Frustration among eleven commuting Pauli strings on five qubits

Each site has a spin ½ with Pauli matrices X, Y, Z, and a string is a product of these. Using the relations among its commuting terms, find the lowest eigenvalue E₀ of
  (a) H = 4X₁X₂ − 4X₁X₃ − 5X₁X₄ + 4X₁X₅ + 4X₂X₃ − 3X₂X₄ + 2X₃X₄ − 2X₃X₅ + 4X₄X₅ + 3X₁X₂X₃X₄ + 4X₁X₂X₄X₅
  (b) H = −Z₁X₂ + Z₁Z₃ + Z₁Z₄ − Z₁Z₅ + X₂Z₃ − X₂Z₄ − X₂Z₅ + Z₃Z₄ − Z₃Z₅ + Z₄Z₅ − Z₁X₂Z₄Z₅
  (c) H = −Z₁X₂ − 2Z₁Z₃ + 3Z₁Z₄ − Z₁Z₅ − X₂Z₃ + 3X₂Z₄ + 3X₂Z₅ + 2Z₃Z₄ − Z₃Z₅ − 3Z₄Z₅ − 2Z₁X₂Z₄Z₅
  (d) H = −2Z₁X₂ + 2Z₁Y₃ − 5Z₁X₄ − 5Z₁Y₅ + 4X₂Y₃ + 4X₂X₄ − 2X₂Y₅ + 2Y₃X₄ − 5X₄Y₅ + 4Z₁X₂Y₃X₄ − 5Z₁Y₃X₄Y₅

(a) Give each string the sign that H favours: g₁ = −X₁X₂, g₂ = X₁X₃, g₃ = X₁X₄, g₄ = −X₁X₅, g₅ = −X₂X₃, g₆ = X₂X₄, g₇ = −X₃X₄, g₈ = X₃X₅, g₉ = −X₄X₅, g₁₀ = −X₁X₂X₃X₄, g₁₁ = −X₁X₂X₄X₅. With the projectors uₖ = (1 − gₖ)/2,
  H = −39 + 8u₁ + 8u₂ + 10u₃ + 8u₄ + 8u₅ + 6u₆ + 4u₇ + 4u₈ + 8u₉ + 6u₁₀ + 8u₁₁.

Where a product is −1, at least one factor is −1. Among the frustrated products are
  g₁g₉g₁₁ = (X₁X₂X₄X₅)(−X₁X₂X₄X₅) = −1, so u₁ + u₉ + u₁₁ ≥ 1
  g₂g₃g₇ = (X₃X₄)(−X₃X₄) = −1, so u₂ + u₃ + u₇ ≥ 1
  g₂g₆g₁₀ = (X₁X₂X₃X₄)(−X₁X₂X₃X₄) = −1, so u₂ + u₆ + u₁₀ ≥ 1
With weights 8, 2 and 6 they add up to 8u₁ + 8u₂ + 2u₃ + 6u₆ + 2u₇ + 8u₉ + 6u₁₀ + 8u₁₁ ≥ 16. No coefficient exceeds H's, so E₀ ≥ −39 + 16 = −23.

The strings g₁, g₂, g₃ and g₄ are independent, so some state has g₁ = g₂ = −1, g₃ = g₄ = 1. In it
  g₅ = g₁g₂ = 1
  g₆ = −g₁g₃ = 1
  g₇ = −g₂g₃ = 1
  g₈ = −g₂g₄ = 1
  g₉ = g₃g₄ = 1
  g₁₀ = g₁g₂g₃ = 1
  g₁₁ = −g₁g₃g₄ = 1
It pays for g₁ and g₂, and has energy −39 + 8 + 8 = −23. The bounds meet, so E₀ = −23.

(b) Let g₁ = Z₁X₂, g₂ = −Z₁Z₃, g₃ = −Z₁Z₄, g₄ = Z₁Z₅, g₅ = −X₂Z₃, g₆ = X₂Z₄, g₇ = X₂Z₅, g₈ = −Z₃Z₄, g₉ = Z₃Z₅, g₁₀ = −Z₄Z₅, g₁₁ = Z₁X₂Z₄Z₅. Then
  H = −11 + 2u₁ + 2u₂ + 2u₃ + 2u₄ + 2u₅ + 2u₆ + 2u₇ + 2u₈ + 2u₉ + 2u₁₀ + 2u₁₁.

Among the frustrated products are
  g₁g₁₀g₁₁ = (−Z₁X₂Z₄Z₅)(Z₁X₂Z₄Z₅) = −1, so u₁ + u₁₀ + u₁₁ ≥ 1
  g₂g₃g₈ = (Z₃Z₄)(−Z₃Z₄) = −1, so u₂ + u₃ + u₈ ≥ 1
  g₅g₇g₉ = (−Z₃Z₅)(Z₃Z₅) = −1, so u₅ + u₇ + u₉ ≥ 1
With weights 2, 2 and 2 they add up to 2u₁ + 2u₂ + 2u₃ + 2u₅ + 2u₇ + 2u₈ + 2u₉ + 2u₁₀ + 2u₁₁ ≥ 6, so E₀ ≥ −11 + 6 = −5.

The strings g₁, g₂, g₃ and g₄ are independent, so some state has g₁ = g₂ = g₄ = 1, g₃ = −1. In it
  g₅ = g₁g₂ = 1
  g₆ = −g₁g₃ = 1
  g₇ = g₁g₄ = 1
  g₈ = −g₂g₃ = 1
  g₉ = −g₂g₄ = −1
  g₁₀ = g₃g₄ = −1
  g₁₁ = −g₁g₃g₄ = 1
It pays for g₃, g₉ and g₁₀, and has energy −11 + 2 + 2 + 2 = −5. The bounds meet, so E₀ = −5.

(c) Let g₁ = Z₁X₂, g₂ = Z₁Z₃, g₃ = −Z₁Z₄, g₄ = Z₁Z₅, g₅ = X₂Z₃, g₆ = −X₂Z₄, g₇ = −X₂Z₅, g₈ = −Z₃Z₄, g₉ = Z₃Z₅, g₁₀ = Z₄Z₅, g₁₁ = Z₁X₂Z₄Z₅. Then
  H = −22 + 2u₁ + 4u₂ + 6u₃ + 2u₄ + 2u₅ + 6u₆ + 6u₇ + 4u₈ + 2u₉ + 6u₁₀ + 4u₁₁.

Among the frustrated products are
  g₁g₄g₇ = (X₂Z₅)(−X₂Z₅) = −1, so u₁ + u₄ + u₇ ≥ 1
  g₅g₇g₉ = (−Z₃Z₅)(Z₃Z₅) = −1, so u₅ + u₇ + u₉ ≥ 1
With weights 2 and 2 they add up to 2u₁ + 2u₄ + 2u₅ + 4u₇ + 2u₉ ≥ 4, so E₀ ≥ −22 + 4 = −18.

The strings g₁, g₂, g₃ and g₄ are independent, so some state has g₁ = g₂ = g₃ = 1, g₄ = −1. In it
  g₅ = g₁g₂ = 1
  g₆ = g₁g₃ = 1
  g₇ = −g₁g₄ = 1
  g₈ = g₂g₃ = 1
  g₉ = g₂g₄ = −1
  g₁₀ = −g₃g₄ = 1
  g₁₁ = −g₁g₃g₄ = 1
It pays for g₄ and g₉, and has energy −22 + 2 + 2 = −18. The bounds meet, so E₀ = −18.

(d) Let g₁ = Z₁X₂, g₂ = −Z₁Y₃, g₃ = Z₁X₄, g₄ = Z₁Y₅, g₅ = −X₂Y₃, g₆ = −X₂X₄, g₇ = X₂Y₅, g₈ = −Y₃X₄, g₉ = X₄Y₅, g₁₀ = −Z₁X₂Y₃X₄, g₁₁ = Z₁Y₃X₄Y₅. Then
  H = −40 + 4u₁ + 4u₂ + 10u₃ + 10u₄ + 8u₅ + 8u₆ + 4u₇ + 4u₈ + 10u₉ + 8u₁₀ + 10u₁₁.

Among the frustrated products are
  g₁g₃g₆ = (X₂X₄)(−X₂X₄) = −1, so u₁ + u₃ + u₆ ≥ 1
  g₂g₆g₁₀ = (Z₁X₂Y₃X₄)(−Z₁X₂Y₃X₄) = −1, so u₂ + u₆ + u₁₀ ≥ 1
  g₄g₈g₁₁ = (−Z₁Y₃X₄Y₅)(Z₁Y₃X₄Y₅) = −1, so u₄ + u₈ + u₁₁ ≥ 1
  g₇g₁₀g₁₁ = (−Z₁Y₃X₄Y₅)(Z₁Y₃X₄Y₅) = −1, so u₇ + u₁₀ + u₁₁ ≥ 1
With weights 4, 4, 4 and 4 they add up to 4u₁ + 4u₂ + 4u₃ + 4u₄ + 8u₆ + 4u₇ + 4u₈ + 8u₁₀ + 8u₁₁ ≥ 16, so E₀ ≥ −40 + 16 = −24.

The strings g₁, g₂, g₃ and g₄ are independent, so some state has g₁ = g₂ = −1, g₃ = g₄ = 1. In it
  g₅ = g₁g₂ = 1
  g₆ = −g₁g₃ = 1
  g₇ = g₁g₄ = −1
  g₈ = g₂g₃ = −1
  g₉ = g₃g₄ = 1
  g₁₀ = g₁g₂g₃ = 1
  g₁₁ = −g₂g₃g₄ = 1
It pays for g₁, g₂, g₇ and g₈, and has energy −40 + 4 + 4 + 4 + 4 = −24. The bounds meet, so E₀ = −24.